The Jordan–Wigner solution of the XY model on an open chain of five sites

Each site has a spin ½ with Pauli matrices X, Y, Z, and a string is a product of these. Enclose the lowest eigenvalue E₀ of
  (a) H = −X₁X₂ − 3X₂X₃ − 3X₃X₄ − X₄X₅ + Y₁Y₂ + Y₂Y₃ + Y₃Y₄ + Y₄Y₅
  (b) H = −3X₁X₂ − 3X₂X₃ − 3X₃X₄ − 3X₄X₅ − Y₁Y₂ − Y₂Y₃ − Y₃Y₄ − Y₄Y₅
  (c) H = −X₁X₂ − 3X₂X₃ − 3X₃X₄ − X₄X₅ − 3Y₁Y₂ − 2Y₂Y₃ − 2Y₃Y₄ − 3Y₄Y₅

Bounds, including intermediate ones, are rounded outwards (lower ones down, upper ones up). Percentages come from the rounded numbers as printed.

(a) Let aⱼ = Z₁⋯Zⱼ₋₁Xⱼ and bⱼ = Z₁⋯Zⱼ₋₁Yⱼ, which all anticommute and square to 1. Then X₁X₂ = ia₂b₁, X₂X₃ = ia₃b₂, X₃X₄ = ia₄b₃, X₄X₅ = ia₅b₄, Y₁Y₂ = ia₁b₂, Y₂Y₃ = ia₂b₃, Y₃Y₄ = ia₃b₄, Y₄Y₅ = ia₄b₅. So H = Σ Mⱼₖ iaⱼbₖ. Rotating the a's and the b's separately makes M diagonal, so the levels are Σ ±ε over its singular values ε.

Here M = [[0, 1, 0, 0, 0], [−1, 0, 1, 0, 0], [0, −3, 0, 1, 0], [0, 0, −3, 0, 1], [0, 0, 0, −1, 0]] and MMᵀ = [[1, 0, −3, 0, 0], [0, 2, 0, −3, 0], [−3, 0, 10, 0, −1], [0, −3, 0, 10, 0], [0, 0, −1, 0, 1]], with characteristic polynomial x⁵ − 24x⁴ + 166x³ − 264x² + 121x = x(x − 11)²(x − 1)². Its roots x = ε² give
  ε² = 11, so ε = √11, twice
  ε² = 1, so ε = 1, twice
  ε² = 0, so ε = 0
The lowest level is −1 − 1 − √11 − √11 = −2 − 2√11 ≈ −8.6332.

So E₀ = −2 − 2√11 ≈ −8.6332, and a zero mode makes it degenerate. The term-by-term bound, −12, is 39% too low.

(b) Here M = [[0, −1, 0, 0, 0], [−3, 0, −1, 0, 0], [0, −3, 0, −1, 0], [0, 0, −3, 0, −1], [0, 0, 0, −3, 0]] and MMᵀ = [[1, 0, 3, 0, 0], [0, 10, 0, 3, 0], [3, 0, 10, 0, 3], [0, 3, 0, 10, 0], [0, 0, 3, 0, 9]], with characteristic polynomial x⁵ − 40x⁴ + 582x³ − 3640x² + 8281x = x(x − 13)²(x − 7)². Its roots x = ε² give
  ε² = 13, so ε = √13, twice
  ε² = 7, so ε = √7, twice
  ε² = 0, so ε = 0
The lowest level is −√7 − √7 − √13 − √13 = −2√7 − 2√13 ≈ −12.5026.

So E₀ = −2√7 − 2√13 ≈ −12.5026, and a zero mode makes it degenerate. The term-by-term bound, −16, is 28% too low.

(c) Here M = [[0, −3, 0, 0, 0], [−1, 0, −2, 0, 0], [0, −3, 0, −2, 0], [0, 0, −3, 0, −3], [0, 0, 0, −1, 0]] and MMᵀ = [[9, 0, 9, 0, 0], [0, 5, 0, 6, 0], [9, 0, 13, 0, 2], [0, 6, 0, 18, 0], [0, 0, 2, 0, 1]], with characteristic polynomial x⁵ − 46x⁴ + 637x³ − 2484x² + 2916x = x(x² − 23x + 54)². Its roots x = ε² give
  ε² = 0, so ε = 0
  ε² = 23/2 − √313/2, so 1.629 < ε < 1.63, twice
  ε² = 23/2 + √313/2, so 4.51 < ε < 4.511, twice
The lowest level is at least −1.63 − 1.63 − 4.511 − 4.511 = −12.282 and at most −12.278.

So −12.282 ≤ E₀ ≤ −12.278, and a zero mode makes it degenerate. The term-by-term bound, −18, is 47% deeper than this lower bound.